Temple's inequality for a quadratic-plus-quartic potential in four dimensions

(a) A particle in four dimensions has H = −∇² + V with V = r⁴/4 + r² (ħ²/2m = 1). E₀ is its lowest energy. Enclose E₀ from the mean and variance of H in simple states, with a proved bound on the next level.
(b) As in (a), with V = r⁴/4 + 4r².

Bounds are rounded outwards (lower ones down, upper ones up), ρ is rounded down, and energy variances are rounded up. Gaps and percentages come from the rounded numbers as printed.

(a) The ground state has no node, so work among radial states. Here ∇²ψ = ψ″ + 3ψ′/r, with weight r³.

Let E₁ be the next level in this sector. The harmonic potential V₀ = 9r²/4 has levels eₙ = (3/2)(4n + 4). Since
  V − V₀ + 8/5 = r⁴/4 − 5r²/4 + 8/5 = (1/4)(r² − 5/2)² + 3/80 ≥ 0
min–max gives E₁ ≥ 12 − 8/5 = 52/5.

If E₁ ≥ ρ, then (H − E₀)(H − ρ) ≥ 0, so a state of mean energy η < ρ and variance σ² gives Temple's bounds η − σ²/(ρ − η) ≤ E₀ ≤ η. Take ρ = 52/5.

For ψ = φ = e^(−3r²/4), (H − 6)ψ = (r⁴/4 − 5r²/4)φ. Averaging over the normalized φ², ⟨rⁿ⁺²⟩/⟨rⁿ⟩ = (n + 4)/3, so ⟨r²⟩ = 4/3, ⟨r⁴⟩ = 8/3, ⟨r⁶⟩ = 64/9 and ⟨r⁸⟩ = 640/27. Then
  (ψ, (H − 6)ψ) = ⟨r⁴/4 − 5r²/4⟩ = 2/3 − 5/3 = −1
  ‖(H − 6)ψ‖² = ⟨r⁸/16 − 5r⁶/8 + 25r⁴/16⟩ = 40/27 − 40/9 + 25/6 = 65/54
so η = 6 − 1 = 5 and σ² = 65/54 − 1² = 11/54. Thus E₀ ≥ 5 − (11/54)/(52/5 − 5) = 7235/1458 > 4.962.

So 4.962 ≤ E₀ ≤ 5.000, a gap of 0.76% of the zero-point energy. Numerically (uncertified) E₀ ≈ 4.9791. On the same scale the lower bound misses it by 0.34%, and the upper by 0.42%. With the numerical E₁ ≈ 11.25 for ρ, this state would give about 4.9674 (uncertified).

(b) The harmonic potential V₀ = 49r²/9 has levels eₙ = (7/3)(4n + 4). Since
  V − V₀ + 17/8 = r⁴/4 − 13r²/9 + 17/8 = (1/4)(r² − 26/9)² + 25/648 ≥ 0
min–max gives E₁ ≥ 56/3 − 17/8 = 397/24.

Take ρ = 33/2.

For ψ = φ = e^(−13r²/12), (H − 26/3)ψ = (r⁴/4 − 25r²/36)φ. Averaging over the normalized φ², ⟨rⁿ⁺²⟩/⟨rⁿ⟩ = 3(n + 4)/13, so ⟨r²⟩ = 12/13, ⟨r⁴⟩ = 216/169, ⟨r⁶⟩ = 5184/2197 and ⟨r⁸⟩ = 155520/28561. Then
  (ψ, (H − 26/3)ψ) = ⟨r⁴/4 − 25r²/36⟩ = 54/169 − 25/39 = −163/507
  ‖(H − 26/3)ψ‖² = ⟨r⁸/16 − 25r⁶/72 + 625r⁴/1296⟩ = 9720/28561 − 1800/2197 + 625/1014 = 23545/171366
so η = 26/3 − 163/507 = 4231/507 and σ² = 23545/171366 − (163/507)² < 0.0341. Thus E₀ ≥ 4231/507 − 0.0341/(33/2 − 4231/507) > 8.340986.

For ψ = (1 + 5r²/24)φ with φ = e^(−5r²/4), (H − 8)ψ = (5r⁶/96 − 7r⁴/32 + r²/4 + 1/3)φ. Averaging over the normalized φ², ⟨rⁿ⁺²⟩/⟨rⁿ⟩ = (n + 4)/5, so ⟨r²⟩ = 4/5, ⟨r⁴⟩ = 24/25, ⟨r⁶⟩ = 192/125, ⟨r⁸⟩ = 384/125, ⟨r¹⁰⟩ = 4608/625 and ⟨r¹²⟩ = 64512/3125. Then
  ‖ψ‖² = ⟨25r⁴/576 + 5r²/12 + 1⟩ = 1/24 + 1/3 + 1 = 11/8
  (ψ, (H − 8)ψ) = ⟨25r⁸/2304 + 5r⁶/768 − r⁴/6 + 23r²/72 + 1/3⟩ = 1/30 + 1/100 − 4/25 + 23/90 + 1/3 = 17/36
  ‖(H − 8)ψ‖² = ⟨25r¹²/9216 − 35r¹⁰/1536 + 227r⁸/3072 − 43r⁶/576 − r⁴/12 + r²/6 + 1/9⟩ = 7/125 − 21/125 + 227/1000 − 43/375 − 2/25 + 2/15 + 1/9 = 1483/9000
so η = 8 + (17/36)/(11/8) = 826/99 and σ² = (1483/9000)/(11/8) − (34/99)² < 0.0019. Thus E₀ ≥ 826/99 − 0.0019/(33/2 − 826/99) > 8.343201.

So 8.343201 ≤ E₀ ≤ 8.343435, a gap of 0.0028% of the zero-point energy. Numerically (uncertified) E₀ ≈ 8.3433258. On the same scale the lower bounds 8.340986 and 8.343201 miss it by 0.028% and 0.0015%, and the upper bounds 8.345168 and 8.343435 by 0.022% and 0.0013%. With the numerical E₁ ≈ 17.29 for ρ, the last state would give about 8.3432220 (uncertified).